Temple's bound for H₇⁶⁺ as a piece of the triangular lattice

Nuclei 1–7, each of charge 1, are fixed in the xy plane at (0,0), (2,0), (3,1), (4,2), (5,1), (6,0) and (8,0), with x in units of 0.75 and y in units of 0.75√3. An electron in ℝ³, at distances r₁, …, r₇ from them, has H = −½Δ − 1/r₁ − … − 1/r₇ in atomic units. We enclose its ground energy E from a trial function's mean ⟨H⟩ and variance σ².

Bounds are rounded outwards (lower ones down, upper ones up), and gaps come from the printed numbers. Each basis's ⟨H⟩ and Eckart's numerator are rounded up, and ρ and Eckart's denominator down.

The point group C₂v makes the sites within {1,7}, {2,6} and {3,5} equivalent. The distances, which the sums use unrounded, are
site | to 1 | to 2 | to 3 | to 4 | to 5 | to 6 | to 7 | others' charge/distance, summed | ⟨H⟩ in its 1s orbital
1 | 0 | 1.5 | 2.60 | 3.97 | 3.97 | 4.5 | 6 | 1.94 | −2.35
2 | 1.5 | 0 | 1.5 | 3 | 2.60 | 3 | 4.5 | 2.61 | −2.93
3 | 2.60 | 1.5 | 0 | 1.5 | 1.5 | 2.60 | 3.97 | 3.02 | −3.26
4 | 3.97 | 3 | 1.5 | 0 | 1.5 | 3 | 3.97 | 2.50 | −2.83

The ground state has no node, so the group leaves it unchanged, and all trial functions below are invariant too. If ρ is at most the next level of that symmetry, then ⟨(H−E)(H−ρ)⟩ ≥ 0, so E ≥ ⟨H⟩ − σ²/(ρ − ⟨H⟩) once ⟨H⟩ < ρ. Birman–Schwinger with N Sturmian shells on each of the 7 sites and a bounded tail certifies these floors under the first three such levels:
N | lowest | second | third | time
2 | −4.89 | −4.66 | −4.48 | 30 ms
4 | −3.79 | −3.15 | −2.77 | 40 ms
6 | −3.66 | −2.92 | −2.46 | 90 ms
8 | −3.64 | −2.88 | −2.40 | 0.2 s
12 | −3.629 | −2.865 | −2.381 | 2.5 s
So take ρ = −2.87.

As a first trial function u, add up
e^(−1.5rᵢ²) for i = 1,7;
3e^(−1.5rᵢ²) for i = 2,6;
3e^(−0.2rᵢ²) + 10e^(−1.5rᵢ²) for i = 3,5;
−e^(−0.2r₄²) + 5e^(−1.5r₄²).
With T = −½Δ and V = T − H, normalized u has ⟨T⟩ = 0.649, ⟨V⟩ = 4.170, ‖Tu‖² = 1.377, 2⟨Tu,Vu⟩ = 7.406 and ⟨V²⟩ = 19.194. So ⟨H⟩ is in [−3.521, −3.520] and σ² = ‖Hu‖² − ⟨H⟩² ≈ 1.377 − 7.406 + 19.194 − 12.394, from unrounded integrals, is at most 0.772, which gives E ≥ −3.521 − 0.772/0.65 ≥ −4.71.

Now give each site Gaussians with exponents 0.04×2.5ʲ, j = 0–31 for s, 1–10 for p, 1–6 for d and 2–4 for f, and keep their combinations of that symmetry; the interval integrals take 18 s. Temple uses the Ritz vector, and Lehmann's bound is Temple's maximized over the basis, which grows in j or in angular momentum, whichever gives the smaller σ². The split is the percentage of σ² within 0.1 of a site, from 0.1 to 1, and beyond 1 (uncertified).
basis | size | ⟨H⟩ | σ² ≤ | split | Temple | Lehmann | its gap/(−E)
s, j≤3 | 16 | −3.549 | 0.775 | 39/52/9 | −4.70 | −4.60 | 29%
s, j≤6 | 28 | −3.607 | 0.407 | 75/21/4 | −4.16 | −4.10 | 14%
s, j≤10 | 44 | −3.608 | 0.128 | 50/37/13 | −3.79 | −3.77 | 4.5%
sp, j≤10 | 114 | −3.6250 | 0.0698 | 91/7/2 | −3.718 | −3.714 | 2.5%
sp, j≤15 | 134 | −3.6250 | 0.0129 | 57/33/10 | −3.643 | −3.641 | 0.44%
sp, j≤20 | 154 | −3.62507 | 0.00660 | 16/65/19 | −3.6339 | −3.6323 | 0.20%
spd, j≤20 | 220 | −3.62565 | 0.000866 | 80/14/6 | −3.6268 | −3.6268 | 0.032%
spd, j≤25 | 240 | −3.625652 | 0.000257 | 32/46/22 | −3.62600 | −3.62595 | 0.0082%
spdf, j≤25 | 282 | −3.625661 | 0.000127 | 59/29/12 | −3.62583 | −3.62582 | 0.0044%
spdf, j≤31 | 306 | −3.6256618 | 6.05×10⁻⁵ | 15/59/26 | −3.625742 | −3.625727 | 0.0018%
In the last row Temple's bound is 6.05×10⁻⁵/0.756 ≈ 8.0×10⁻⁵ under ⟨H⟩, and beats the Sturmian floor −3.629.

Raising the top exponent from 381 to 37253 divides σ² by 5.4 and lifts Temple's bound by 0.075, while the unrounded ⟨H⟩ moves by 6×10⁻⁶. A missing cusp costs variance in proportion to (charge × ψ)² at the site. The best ψ has |ψ| = 0.039 at {1,7}, |ψ| = 0.20 at {2,6}, |ψ| = 0.53 at {3,5} and |ψ| = 0.28 at {4}, which, counting every site, predicts shares of <1%, 11%, 78% and 11%; within 0.1 of the sites, the row sp, j≤10 has <1%, 11%, 77% and 11%.

Leaving out some of the 306 functions moves the two unrounded bounds as follows:
left out | ⟨H⟩ rises by | Lehmann falls by
j>10 | 6.4×10⁻⁶ | 0.082
exponents up to 0.1 | 7.9×10⁻⁷ | 3.7×10⁻⁶
p | 0.00050 | 0.0086
d | 0.00031 | 0.0039
f | 9.8×10⁻⁶ | 0.00013
those on {1,7} | 0.00021 | 0.00044
those on {2,6} | 0.0048 | 0.0042
those on {3,5} | 0.037 | 0.21
those on {4} | 0.0041 | 0.0048

The second level's floor from N = 2, −4.66, is under E itself and can't serve as ρ. With ρ = −3.15 from N = 4, Temple's last gap would be 0.00013 in place of 8.0×10⁻⁵. Ignoring symmetry, ρ couldn't exceed the first excited level, about −3.054 (uncertified), which would widen the gap at least 1.3-fold. Lehmann's method with two levels under ρ = −2.39 gives E ≥ −3.625702. Its floor for the second level of this symmetry, with the second Ritz value, puts that level in [−2.859537, −2.859447], which is [0.76612, 0.76626] above E. By Eckart's inequality, at most (⟨H⟩ − E)/(ρ − E) ≤ 4.1×10⁻⁵/0.755 ≤ 5.5×10⁻⁵ of the last Ritz vector's squared norm lies outside the true state. Altogether −3.625702 ≤ E ≤ −3.6256618.